A nuclear rotor with two frozen quasiparticles at spin 7: bounds from sums of squares

A rigid core with rotational constants a_k = 5, 2, 3 carries a fixed angular momentum j = (11/2, 0, 13/2). Its energy is Σ a_k (S_k − j_k)², less the constant 278. On the 15 states of S = 7, with [S_x, S_y] = iS_z,
H = 5 S_x² + 2 S_y² + 3 S_z² − 55 S_x − 39 S_z.
Bound the lowest eigenvalue E.

Bounds are rounded outwards (lower ones down, upper ones up). Gaps and percentages come from the printed numbers, unless stated otherwise.

A coherent state along the unit vector n has ⟨S_x²⟩ = 45.5 n_x² + 3.5, so ⟨H⟩ = 227.5 n_x² + 91 n_y² + 136.5 n_z² − 385 n_x − 273 n_z + 35. At n = (0.69, 0, √0.5239), E ≤ −248.424. At the unrounded minimum the curvatures of ⟨H⟩/S are 40.817 and 67.471, so harmonic fluctuations would lower its −248.4252 by (√67.471 − √40.817)²/4, to −249.2581 (uncertified). With m the projection on the unrounded best n, the states m = 6 and 5 lie 54.1 and 110 above m = 7, and |⟨7|H|5⟩| ≈ 9.78. Mixing m ≥ 5 gives E ≤ −249.2905, m ≥ 3 gives E ≤ −249.3086 and m ≥ −1 gives E ≤ −249.3091.

Berezin–Lieb. H is an integral over coherent-state projectors, which resolve the identity, of a function found by S_x → 8 n_x and S_x² → 8·8.5 n_x² − 4. So E is at least that function's minimum on the sphere. The function is 340 n_x² + 136 n_y² + 204 n_z² − 440 n_x − 312 n_z − 40. Completing squares, E ≥ −40 − 220²/340 − 156²/204 ≥ −301.648.

Real squares. Adding 0.5 times the Casimir S_x² + S_y² + S_z² = 56 gives H + 28 = 5.5 S_x² + 2.5 S_y² + 3.5 S_z² − 55 S_x − 39 S_z. Completing each square, E ≥ −28 − 27.5²/5.5 − 19.5²/3.5 ≥ −274.143. Equality would need the sharp values S_x = 5, S_y = 0 and S_z ≈ 5.57, against ΔS_x ΔS_y ≥ |⟨S_z⟩|/2 ≈ 2.785.

Complex squares are positive too, and bring in the commutators:
A = 5.54 S_x + 3 iS_y − 26.6, A†A = 30.6916 S_x² + 9 S_y² − 294.728 S_x − 16.62 S_z + 707.56,
B = 3.54 S_z − 1.8 iS_y − 18, B†B = 3.24 S_y² + 12.5316 S_z² − 6.372 S_x − 127.44 S_z + 324.
With 0.54 times the Casimir,
H + 30.24 = 5.54 S_x² + 2.54 S_y² + 3.54 S_z² − 55 S_x − 39 S_z = A†A/5.54 + B†B/3.54 + r S_y² − 26.6²/5.54 − 18²/3.54,
where r = 2.54 − 3²/5.54 − 1.8²/3.54 ≈ 0.00020 > 0. So E ≥ −30.24 − 26.6²/5.54 − 18²/3.54 ≥ −249.484.

Diagonalization gives E ≤ −249.309155, which is about 0.884 below the best coherent state's −248.4252. Gaps are shares of that 0.884. The ground state's unrounded moments give ⟨A†A/5.54⟩ ≈ 0.075, ⟨B†B/3.54⟩ ≈ 0.099 and ⟨r S_y²⟩ ≈ 0.00088. The harmonic estimate is too high by 5.8%. The best sums of squares of polynomials of degree d in the spin give these bounds, beside the (uncertified) moments of their dual solutions. Each row has its own certificate, which isn't printed, so d = 1 can beat the rounded squares above.
d | operators | E ≥ | gap | ⟨S_x²⟩ | ⟨S_y²⟩ | ⟨S_z²⟩ | ⟨S_x⟩ | ⟨S_z⟩ | time
1 | 4 | −249.481957 | 20% | 24.35 | 4.69 | 26.96 | 4.79 | 5.07 | 20 ms
2 | 9 | −249.309156 | 0.00011% | 24.47 | 4.47 | 27.06 | 4.80 | 5.07 | 60 ms
exact | – | −249.309156 | – | 24.47 | 4.47 | 27.06 | 4.80 | 5.07 | –

For other spins, with the linear terms multiplied by S/7, the energy, that scale and each method's gap are below. The row S = 7 uses the figures above, and the others unrounded ones.
S | E ≤ | scale | Berezin–Lieb | real squares | d = 1 | d = 2
7/2 | −57.210 | 0.385 | 6769% | 3113% | 43% | ≤0.01%
7 | −249.309 | 0.884 | 5921% | 2809% | 20% | 0.00011%
14 | −1037.993 | 1.89 | 5558% | 2680% | 9.3% | ≤0.01%
28 | −4233.282 | 3.90 | 5389% | 2622% | 4.6% | ≤0.01%